Using the spin of an open shell in a 2-RDM bound: 5 electrons in 6 orbitals of the radical B[CH]C

The radical C₂H₆B (SMILES B[CH]C, with its heavy atoms numbered from the left). Bond lengths in Å: B–C2 1.51; C2–H6 1.09. We keep 5 electrons in 6 atom-centred combinations of ROHF/6-31G* orbitals of the doublet, and freeze the other 18. They are 1 = sp(B→C2), 2 = sp(C2→B), 3 = sp(C2→H6), 4 = s(H6), 5 = p(B), 6 = p(C2).

H = Σ h_pq E_pq + ½ Σ (pq|rs)(E_pq E_rs − δ_qr E_ps), where E_pq = a_p†a_q + b_p†b_q, and a and b annihilate up and down electrons. Our bounds are for this finite model, defined by these rounded integrals, with h_pq = h_qp, (pq|rs) = (qp|rs) = (rs|pq) and all others zero. Repulsion integrals under 3 were replaced by their mean field. All energies are in millihartree.
h11 = −1690, h22 = −2497, h33 = −2459, h44 = −1833, h55 = −1441, h66 = −2172, h12 = −488, h13 = −63, h14 = −63, h15 = −5, h23 = −122, h24 = −59, h25 = −1, h34 = −406, h35 = −16, h45 = 3, h46 = 3, h56 = −84
(11|11) = 629, (11|22) = 486, (11|33) = 363, (11|44) = 250, (11|55) = 488, (11|66) = 360, (22|22) = 847, (22|33) = 647, (22|44) = 366, (22|55) = 354, (22|66) = 594, (33|33) = 819, (33|44) = 503, (33|55) = 283, (33|66) = 588, (44|44) = 811, (44|55) = 211, (44|66) = 368, (55|55) = 489, (55|66) = 291, (66|66) = 567
(12|12) = 16, (13|13) = 9, (15|15) = 60, (16|16) = 6, (23|23) = 59, (24|24) = 8, (26|26) = 70, (34|34) = 15, (36|36) = 61, (46|46) = 5, (56|56) = 6
(11|12) = 32, (11|13) = −26, (11|14) = −10, (11|23) = 4, (11|24) = 18, (11|34) = −8, (22|12) = 16, (22|13) = 5, (22|14) = −7, (22|23) = 7, (22|24) = 35, (22|34) = −28, (22|56) = −6, (33|12) = −11, (33|13) = 34, (33|14) = −4, (33|23) = 25, (33|24) = 11, (33|35) = −3, (33|56) = −17, (44|13) = 22, (44|14) = −3, (44|15) = 3, (44|23) = 20, (44|24) = −23, (44|34) = 23, (44|56) = −4, (55|12) = 9, (55|13) = −19, (55|14) = −7, (55|23) = 6, (55|24) = 11, (55|34) = −4, (55|56) = −6, (66|13) = 16, (66|14) = −4, (66|23) = 7, (66|24) = 17, (66|34) = −11, (66|56) = −9
(12|13) = −5, (12|23) = 3, (12|56) = 6, (15|16) = 11, (15|23) = 3, (15|25) = 3, (15|26) = 21, (15|35) = −5, (15|36) = 7, (16|25) = 3, (16|26) = 8, (16|36) = 7, (23|24) = −9, (23|34) = 7, (24|34) = −4, (25|26) = 3, (26|35) = −4, (26|36) = 32, (26|46) = 4, (35|36) = −6, (36|46) = 3

How cheaply can we narrow the window on the energy E of the lowest doublet, and how much comes from its spin alone? The variational 2-RDM (two-electron reduced density matrix) lower bound, or bootstrap, is a semidefinite program. Its unknowns are the one- and two-body moments (expectation values), and it minimizes ⟨H⟩ under conditions that the true state meets. The moments that it finds, the minimizer, need not be those of any state. They can be taken real, and averaged over spin rotations. For an open shell, averaging over rotations makes the program smaller but the bound weaker. We start with the sum rules ⟨N⟩ = 5, ⟨E_pq N⟩ = 5⟨E_pq⟩ and ⟨S²⟩ = ¾, and with ⟨O†O⟩ ≥ 0 for every O that removes two electrons (the P condition), adds two (Q) or moves one (G). Our plan from the start is to take the state with Sz = S in place of the average over rotations. In the first step we compare that with some cheap conditions, and then we set a target for the gap. At each later step we try further conditions, going on to larger ones, up to a limit, if none gains much. We shortlist them by their results, and from that list keep the cheapest that meets the target, or else the cheapest that gains at least two thirds as much as the best.

For orbital 1, say, α1 = a1†a1, β1 = b1†b1, α1′ = 1 − α1, S1 is its spin, and s1 projects on single occupation. A configuration lists the number of electrons in each orbital. The upper bound comes from a trial state, here the lowest doublet eigenvector, at −7867.240. Its main configurations, with their weights rounded down, are 111101 24.6%, 021101 13.1%, 112001 10.7%, 110201 6.8%, 201101 6.7%, 111110 6.5%. Numbers are computed in floating point unless they are called proved. Proved bounds are rounded outwards. Unproved energies and gains can be off by 1 in their last digit, as we round them so that they add up. Working uses the printed numbers, an expectation value given without working uses the unrounded moments, and a 0 may be a small number rounded.

Step 1. P, Q and G give −7874.075, which leaves a gap of 6.835. We show a few of the moments, rounded, in units of 10⁻⁴. We mostly pick ones that differ a lot from the trial state's, or that a test below depends on.
moment | meaning | trial state | minimizer
S1·S6 | spin correlation of sp(B→C2) and p(C2) | −146 | −246
S2·S5 | spin correlation of sp(C2→B) and p(B) | −35 | −89
S2·S6 | spin correlation of sp(C2→B) and p(C2) | 138 | 247
S3·S4 | spin correlation of sp(C2→H6) and s(H6) | −4328 | −4406
S3·S6 | spin correlation of sp(C2→H6) and p(C2) | 198 | 297
E32 | an electron from sp(C2→B) to sp(C2→H6) | −345 | −332
E62E63 | electrons from sp(C2→B) to p(C2) and from sp(C2→H6) to p(C2) | −56 | −183
Against the trial state, the minimizer changes the terms of H that move no electrons by −8.01. Among the others, it saves most on moving an electron from sp(C2→B) to sp(C2→H6) (−1.84), then two electrons from sp(C2→B) and sp(C2→H6) to p(C2) (−0.81), then a pair from sp(C2→B) to sp(C2→H6) (−0.62).

In this step we search separately for inequalities that involve the total spin, and reserve up to two numbered tests for them, even if other kinds of test promise more. To find the other numbered tests, we scan thousands of simple inequalities and equations at the minimizer, and pick a few that it breaks, favouring short ones with a large estimated gain. For contrast, we sometimes add one that it meets.

(1) Let T = S1 + S2, the spin of sp(B→C2) and sp(C2→B), and R = S − T. They must couple to spin ½, so T·S = ½(S² + T² − R²) is 0 if T² = 0, and otherwise has these ranges: T² = ¾, −¼ to ¾; T² = 2, −½ to 1. So T² − T·S ≥ 0.
⟨T·R⟩ = ⟨S1·S3 + S1·S4 + S1·S5 + S1·S6 + S2·S3 + S2·S4 + S2·S5 + S2·S6⟩ = −72 + 67 + 83 + (−246) + 64 + (−67) + (−89) + 247 = −13
With T·S = T² + T·R, ⟨T² − T·S⟩ = ⟨−T·R⟩ = 13, so it holds. The trial state gives 28.6.

Erdahl's T2 condition is ⟨O†O + OO†⟩ ≥ 0 for any sum O of products of a creator followed by two annihilators. The three-body terms cancel.
(2) This tests the amplitude for moving an electron from sp(B→C2) to s(H6) with the T2 operators u = a6†a3a4, v = b6†b1a3 and w = b6†b3a4, writing (u,v) for ⟨u†v + vu†⟩.
(u,u) = ⟨α3α4α6′ + α3′α4′α6⟩ = ⟨α6 + α3α4 − α3α6 − α4α6⟩ = 3826 + 3 − 2162 − 1658 = 9
(v,v) = ⟨β1α3β6′ + β1′α3′β6⟩ = ⟨β6 + β1α3 − β1β6 − α3β6⟩ = 3826 + 2310 − 1576 − 1964 = 2596
(w,w) = ⟨β3α4β6′ + β3′α4′β6⟩ = ⟨β6 + β3α4 − β3β6 − α4β6⟩ = 3826 + 2940 − 2162 − 1851 = 2753
(u,v) = ⟨−a4†b6†b1a6⟩ = −151
(u,w) = ⟨a3†b6†b3a6⟩ = −198
(v,w) = ⟨a4†b3†b1a3⟩ = 52
For O = 16u + v + w, (O,O) = 256(9) + 2596 + 2753 + 32(−151) + 32(−198) + 2(52) = −3411, which is impossible. The trial state gives 4760. Mixing in 3411/8171 ≈ 42% of the trial state would repair it, so alone it can close at most that much of the gap.

T1 is like T2, but for products of three annihilators. Braces limit O to some orbitals. Three sets in braces give the orbitals for each of O's three factors. Doublet or quartet limits O to that spin. We can ask that a few orbitals have a positive reduced density matrix, with only the electron numbers and spins that the other orbitals can complete. Its higher moments are new unknowns, shared with any other condition on those orbitals.
A condition's cost is its number of Lagrange multipliers: one for an equation or inequality, and r(r + 1)/2 for each spin block with r rows, which makes 2034 for P, Q and G. Its least eigenvalue is that of its matrix at the current minimizer, in the moments' units, with a row for each distinct product of operators. Its gain is the rise in the bound when we add it and solve again. A density matrix has a row for each allowed state. Higher moments are chosen to make the least eigenvalue as large as possible, even where kept conditions share them.
Instead of averaging over rotations, we can take the member |ψ⟩ of the multiplet with Sz = S. Its up and down moments are then separate unknowns, the sum rules say that N↑ − 3, N↓ − 2 and S₊ = Σ a_p†b_p annihilate it, and each block has one change in Sz instead of one spin.
To search for good orbitals for a type of condition, we estimate the gains of many choices, solve with up to three of the most promising, and list the best. Other candidates may just take the orbitals of a numbered test. In all we solve with 8 conditions, and list 6.
condition | cost | least eigenvalue | gain
(2) alone | 1 | – | 0.139
density matrices of {1,3,4}, {2,3,4} and {3,4,6} | 312 | −3.2 | 1.316
density matrix of {1,3,4,6} | 846 | −1.6 | 2.986
T1 on {1,2,3,4,6} | 875 | −44 | 2.691
quartet T2 on {1,3,4,5,6}†{1,3,4,6}{2,3,4,6} | 1275 | −25 | 2.090
P, Q and G for Sz = S | 5772 | – | 4.173
Taking Sz = S gains most in this table, but we put a low cap on the others' cost. Adding all of T1 instead would gain 4.922 at a cost of 2695. As planned, we take Sz = S from now on, and the gap falls to 2.662. We set a target of 0.2.

Step 2.
moment | meaning | trial state | minimizer
s4 | s(H6) singly occupied | 5805 | 5835
α3 − β3 | spin density of sp(C2→H6) | 282 | 317
α6 − β6 | spin density of p(C2) | 7625 | 7578
S2·S3 | spin correlation of sp(C2→B) and sp(C2→H6) | 62 | 94
E32 | an electron from sp(C2→B) to sp(C2→H6) | −345 | −336

(3) This tests the amplitude for moving an electron from sp(C2→H6) to s(H6) with the T1 operators u = a3b3a4, v = a3a4b4 and w = a4a6b6.
(u,u) = ⟨α3β3α4 + α3′β3′α4′⟩ = ⟨1 − α3 − β3 − α4 + α3β3 + α3α4 + β3α4⟩ = 7
(v,v) = ⟨α3α4β4 + α3′α4′β4′⟩ = ⟨1 − α3 − α4 − β4 + α3α4 + α3β4 + α4β4⟩ = 7
(w,w) = ⟨α4α6β6 + α4′α6′β6′⟩ = ⟨1 − α4 − α6 − β6 + α4α6 + α4β6 + α6β6⟩ = 1357
(u,v) = ⟨b4†b3 − b4†b3α3 − b4†b3α4⟩ = 6
(u,w) = ⟨a6†b6†b3a3⟩ = −64
(v,w) = ⟨−a6†b6†b4a3⟩ = 65
For O = 11u − 11v + w, (O,O) = 121(7) + 121(7) + 1357 − 242(6) + 22(−64) − 22(65) = −1239, which is impossible. The trial state gives 1460.

(4) In a doublet, the spins of p(B) and p(C2) are correlated equally along every axis, since 3 S5z S6z − S5·S6 has spin 2, which can't couple ½ to ½.
⟨3 S5z S6z − S5·S6⟩ = ⟨½ α5α6 − ½ β5α6 − ½ α5β6 + a5†b6†b5a6 + ½ β5β6⟩ = ½(7) − ½(8) − ½(21) + 2 + ½(1) = −8.5, which is impossible.

T2′ extends T2 by letting each of its two squares add its own single annihilators, on any of the same orbitals, to O. Spin-resolved P, Q and G count only the part of O|ψ⟩ whose spin equals its Sz = M ≥ 0. With O′ = [S₊, O] and O″ = [S₊, O′], its squared norm is ⟨O†O⟩ − ⟨O′†O′⟩/(2M + 2) + ⟨O″†O″⟩/(2(2M + 2)(2M + 3)). The quadrupole sum rules say that all two-body operators of spin 2 have zero expectation in a doublet.
We solve with 12 conditions, and list 8.
condition | cost | least eigenvalue | gain
T1 on {3,4,6} | 92 | −7.3 | 0.167
quadrupole sum rules | 120 | – | 0.345
density matrix of {2,3,4} | 218 | – | 0.455
spin-resolved Q | 786 | −7.1 | 0.026
spin-resolved P | 786 | −7.4 | 0.161
T1 on {3,6}{2,4,5}{3,4,6} | 926 | −29 | 0.681
T2′ on {5,6}†{4}{1,3,4,6} | 972 | −11 | 0.075
spin-resolved G | 3294 | −24 | 0.655
We keep the density matrix of {2,3,4}, and the gap falls to 2.207.

Step 3. The unit is now 10⁻⁵.
moment | meaning | trial state | minimizer
α3 − β3 | spin density of sp(C2→H6) | 2821 | 3108
α6 − β6 | spin density of p(C2) | 76251 | 75848
S2·S3 | spin correlation of sp(C2→B) and sp(C2→H6) | 622 | 898
E32 | an electron from sp(C2→B) to sp(C2→H6) | −3451 | −3405
E63E54 | electrons from sp(C2→H6) to p(C2) and from s(H6) to p(B) | 573 | 1108

(5) In a doublet, the spins of sp(C2→H6) and s(H6) are correlated equally along every axis, since 3 S3z S4z − S3·S4 has spin 2, which can't couple ½ to ½.
⟨3 S3z S4z − S3·S4⟩ = ⟨½ α3α4 − ½ β3α4 − ½ α3β4 + a3†b4†b3a4 + ½ β3β4⟩ = ½(97) − ½(27561) − ½(30536) + 28938 + ½(70) = −27, which is impossible.

(6) This tests the amplitude for moving an electron from sp(C2→H6) to s(H6) with the T1 operators u = a5a6b6, v = a3a4b6, w = a3b3a6 and x = b2a3a6.
(u,u) = ⟨α5α6β6 + α5′α6′β6′⟩ = ⟨1 − α5 − α6 − β6 + α5α6 + α5β6 + α6β6⟩ = 72
(v,v) = ⟨α3α4β6 + α3′α4′β6′⟩ = ⟨1 − α3 − α4 − β6 + α3α4 + α3β6 + α4β6⟩ = 129
(w,w) = ⟨α3β3α6 + α3′β3′α6′⟩ = ⟨1 − α3 − β3 − α6 + α3β3 + α3α6 + β3α6⟩ = 22293
(x,x) = ⟨β2α3α6 + β2′α3′α6′⟩ = ⟨1 − β2 − α3 − α6 + β2α3 + β2α6 + α3α6⟩ = 26020
(u,v) = ⟨a5†a6†a4a3⟩ = −46
(u,w) = ⟨−a5†b6†b3a3⟩ = −1035
(u,x) = ⟨a5†b6†b2a3⟩ = 1229
(v,w) = ⟨−a4†b6†b3a6⟩ = −1327
(v,x) = ⟨a4†b6†b2a6⟩ = 949
(w,x) = ⟨b3†b2 − b3†b2α3 − b3†b2α6⟩ = 815
For O = 17u + 16v + 2w − x, (O,O) = 289(72) + 256(129) + 4(22293) + 26020 + 544(−46) + 68(−1035) − 34(1229) + 64(−1327) − 32(949) − 4(815) = −86722, which is impossible. The trial state gives 48837.

(7) X = α3 + α4 + α5 − 1 takes integer values, so X(X − 1) ≥ 0.
⟨½X(X − 1)⟩ = ⟨1 − α3 − α4 − α5 + α3α4 + α3α5 + α4α5⟩ = 100000 − 56452 − 43539 − 23757 + 97 + 13661 + 10003 = 13, so it holds. The trial state gives 39.

We solve with 13 conditions, and list 10.
condition | cost | least eigenvalue | gain
quadrupole sum rules | 120 | – | 0.262
density matrix of {3,4,6} | 218 | – | 0.286
T1 on {3,6}{3,6}{1,4,5} | 252 | −216 | 0.304
T2′ on {2,4,6}†{3}{4} | 318 | −36 | 0.012
T1 on {6}{2,3,5}{3,4,6} | 410 | −246 | 0.369
T1 on {2,3,4,6} | 620 | −105 | 0.296
spin-resolved Q | 786 | −31 | 0.009
spin-resolved P | 786 | −106 | 0.189
T1 on {3,6}{2,4,5}{3,4,6} | 926 | −254 | 0.508
spin-resolved G | 3294 | −216 | 0.594
We keep T1 on {3,6}{2,4,5}{3,4,6}, and the gap falls to 1.699.

Step 4.
moment | meaning | trial state | minimizer
α5 − β5 | spin density of p(B) | 23407 | 23586
α6 − β6 | spin density of p(C2) | 76251 | 75962
S1·S4 | spin correlation of sp(B→C2) and s(H6) | 659 | 868
S2·S3 | spin correlation of sp(C2→B) and sp(C2→H6) | 622 | 837
E32 | an electron from sp(C2→B) to sp(C2→H6) | −3451 | −3436
Against the trial state, the minimizer changes the terms of H that move no electrons by −1.68. Among the others, it saves most on moving an electron from sp(C2→B) to sp(C2→H6) (−0.40), then a pair from sp(C2→B) to sp(C2→H6) (−0.28), then two electrons from sp(C2→B) and sp(C2→H6) to p(C2) (−0.24).

(8) In a doublet, the spins of sp(C2→H6) and s(H6) are correlated equally along every axis, since S3·S4 − 3 S3z S4z has spin 2, which can't couple ½ to ½.
⟨S3·S4 − 3 S3z S4z⟩ = ⟨−½ α3α4 + ½ β3α4 + ½ α3β4 − a3†b4†b3a4 − ½ β3β4⟩ = −½(147) + ½(27593) + ½(30418) − 28912 − ½(62) = −11, which is impossible.

We solve with 24 conditions, and list 12. From a long list like this one we also drop some at random, but never the best of all.
condition | cost | least eigenvalue | gain
quadrupole sum rules | 120 | – | 0.114
T1 on {1,2,3,4} | 620 | −102 | 0.114
spin-resolved Q | 786 | −20 | 0.006
spin-resolved P | 786 | −71 | 0.106
density matrices of {1,2,3}, {1,2,4}, {1,2,6} and {3,4,6} | 872 | – | 0.367
T2′ on {1,2}†{2,6}{2,5,6} | 972 | −36 | 0.006
T2′ on {1,2,3,4}†{1,4}{2,4} | 2508 | −50 | 0.048
spin-resolved G | 3294 | −100 | 0.289
T2 on {1,2,3,4}†{3,4}{1,2,3,4} | 5112 | −129 | 0.245
all of T1 | 8610 | −160 | 1.373
T2′ on {1,2,3,4,6}†{1,2,3,4}{1,2,3,4} | 15450 | −191 | 0.631
T2 on {1,2,3,4}†{1,3,4}{1,2,3,4,6} | 15852 | −156 | 0.612
We keep all of T1, and the gap falls to 0.326.

Step 5.
moment | meaning | trial state | minimizer
α5 − β5 | spin density of p(B) | 23407 | 23451
α6 − β6 | spin density of p(C2) | 76251 | 76191
S1·S4 | spin correlation of sp(B→C2) and s(H6) | 659 | 758
S2·S4 | spin correlation of sp(C2→B) and s(H6) | −729 | −825
E51² | a pair from sp(B→C2) to p(B) | −809 | −921

(9) In a doublet, the spins of p(B) and p(C2) are correlated equally along every axis, since S5·S6 − 3 S5z S6z has spin 2, which can't couple ½ to ½.
⟨S5·S6 − 3 S5z S6z⟩ = ⟨−½ α5α6 + ½ β5α6 + ½ α5β6 − a5†b6†b5a6 − ½ β5β6⟩ = −½(122) + ½(67) + ½(62) − 8 − ½(6) = −7.5, which is impossible.

We solve with 9 conditions, and list 8.
condition | cost | least eigenvalue | gain
quadrupole sum rules | 120 | – | 0.028
density matrix of {1,2,3} | 218 | – | 0.021
spin-resolved Q | 786 | −0.44 | 0.001
spin-resolved P | 786 | −8.3 | 0.005
spin-resolved G | 3294 | −9.7 | 0.022
T2′ on {1,2,3,4,6}†{1,2,3,4}{1,2,3,4} | 15450 | −8.5 | 0.006
T2 on {1,2,3,4,6} | 33350 | −17 | 0.082
T2′ on {1,2,3,4,6} | 36960 | −31 | 0.174
The last addition has cut the gain of T2′ on {1,2,3,4,6}†{1,2,3,4}{1,2,3,4} from 0.631 to 0.006. We keep T2′ on {1,2,3,4,6}, and the gap falls to 0.152.

That meets the target. All three spin-resolved conditions and the quadrupole sum rules, in place of our additions, would leave 1.752. Leaving out each addition in turn would lose 0.000, 0.000, 0.220 and 0.174. So T1 on {3,6}{2,4,5}{3,4,6}, the costliest that the target can spare, could now be dropped, which would save 926 and leave a gap of 0.152. For comparison, P, Q and G for Sz = S would leave 0.329 with all of T1 at a cost of 8610, or 0.025 with all of T2′ at a cost of 109632.

For the conditions that we kept, the Lagrange multipliers write H as a constant plus terms with nonnegative expectation values (a sum-of-squares certificate, too long to print). Rounding them and the trial state, checking in exact arithmetic and rounding the result outwards proves −7867.392 ≤ E ≤ −7867.239.
Evaluating the certificate in the trial state shows where the remaining gap is, rounded so as to add up: 0.007 in P, 0.001 in Q, 0.050 in G, 0.040 in all of T1 and 0.054 in T2′ on {1,2,3,4,6}. The other conditions have under 0.001 each.